A one-dimensional mixture of three Bose gases with contact repulsion

Spinless particles fill an infinite line, with ħ = 1, total density 1 and pair potentials λc δ(x − x′). We bound the ground-state energy per particle, E, at λ = 0.02, 0.1, 1 and 2.

Species | Density | Mass | c with A | c with B | c with C
A (boson) | 0.1 | 1 | 5 | 3 | 0
B (boson) | 0.3 | 2 | 3 | 4 | 2
C (boson) | 0.6 | 0.5 | 0 | 2 | 8

Bounds on E and e(γ) are rounded outwards (lower ones down, upper ones up). Gaps come from the printed numbers.

A Lieb–Liniger gas of density n, inverse mass μ and coupling g has the energy density μn³e(γ)/2, with γ = g/(μn). Here e rises from γ at weak coupling to π²/3, and is enclosed from its integral equation, at the unrounded γ. The lowest state of any symmetry is bosonic, so this is a lower bound for any set of species that share μ and g. Split H into such pieces, where the μ's of those that hold a species add to at most its 1/mass, and the g's of those that hold a pair to at most its λc. The pieces' energies add to a lower bound.

λ | Piece | n | μ | g | γ | e(γ) ≥ | Energy
0.02 | AB | 0.4 | 0.16 | 0.04 | 0.625 | 0.44027 | 0.002254
0.02 | BC | 0.9 | 0.34 | 0.04 | 0.131 | 0.11176 | 0.013850
0.02 | A | 0.1 | 0.84 | 0.06 | 0.714 | 0.49066 | 0.000206
0.02 | C | 0.6 | 1.66 | 0.12 | 0.120 | 0.10367 | 0.018586
So E ≥ 0.03489. Unused coupling: AB 0.02.
0.1 | AB | 0.4 | 0.15 | 0.2 | 3.33 | 1.435 | 0.00689
0.1 | BC | 0.9 | 0.35 | 0.2 | 0.635 | 0.4459 | 0.05689
0.1 | A | 0.1 | 0.85 | 0.3 | 3.53 | 1.482 | 0.00063
0.1 | C | 0.6 | 1.65 | 0.6 | 0.606 | 0.4293 | 0.07650
So E ≥ 0.1409. Unused coupling: AB 0.1.
1 | BC | 0.9 | 0.5 | 2 | 4.44 | 1.671 | 0.3045
1 | A | 0.1 | 1 | 5 | 50.0 | 3.042 | 0.0015
1 | C | 0.6 | 1.5 | 6 | 6.67 | 2.003 | 0.3245
So E ≥ 0.630. Unused coupling: AB 3, BB 2.
2 | BC | 0.9 | 0.5 | 4 | 8.89 | 2.225 | 0.4055
2 | A | 0.1 | 1 | 10 | 100 | 3.162 | 0.0016
2 | C | 0.6 | 1.5 | 12 | 13.3 | 2.501 | 0.4052
So E ≥ 0.812. Unused coupling: AB 6, BB 4.

From above, a group of species shares one Lieb–Liniger wavefunction, with μ averaged over its particles and g over its pairs. Groups that overlap are independent, and add the mean field λc n n′ for each two of their species. Separate domains divide the line; n is then the density inside one, and its energy is weighted by its share.

λ | Group | Domain (share) | n | μ | g | γ | e(γ) ≤ | Energy
0.02 | AB | 1 (1) | 0.4 | 0.625 | 0.07375 | 0.295 | 0.23262 | 0.004652
0.02 | C | 1 (1) | 0.6 | 2 | 0.16 | 0.133 | 0.11383 | 0.024587
Mean field adds 0.007200, so E ≤ 0.03644.
0.1 | AB | 1 (1) | 0.4 | 0.625 | 0.36875 | 1.48 | 0.8522 | 0.01704
0.1 | C | 1 (1) | 0.6 | 2 | 0.8 | 0.667 | 0.4641 | 0.10025
Mean field adds 0.03600, so E ≤ 0.1533.
1 | AB | 1 (1) | 0.4 | 0.625 | 59/16 | 14.8 | 2.563 | 0.0513
1 | C | 1 (1) | 0.6 | 2 | 8 | 6.67 | 2.004 | 0.4329
Mean field adds 0.3600, so E ≤ 0.845.
2 | A | 1 (0.75) | 2/15 | 1 | 10 | 75.0 | 3.122 | 0.0028
2 | C | 1 (0.75) | 0.8 | 2 | 16 | 10.0 | 2.311 | 0.8874
2 | B | 2 (0.25) | 1.2 | 0.5 | 8 | 13.3 | 2.502 | 0.2702
So E ≤ 1.161.

Method | λ = 0.02 | λ = 0.1 | λ = 1 | λ = 2
E ≥, pieces of one species (0.02 s per λ) | 0.02751 | 0.1096 | 0.453 | 0.562
E ≥, pieces of up to two species (0.05 s) | 0.03489 | 0.1409 | 0.630 | 0.812
E ≥, pieces of up to three species (0.05 s) | 0.03489 | 0.1409 | 0.630 | 0.812
E ≤, all independent | 0.03652 | 0.1547 | 0.904 | 1.463
E ≤, one group | 0.03779 | 0.1657 | 0.959 | 1.369
E ≤, all apart | 0.05552 | 0.2335 | 1.140 | 1.497
E ≤, best grouping | 0.03644 | 0.1533 | 0.845 | 1.161
best gap/upper bound | 4.3% | 8.1% | 25% | 30%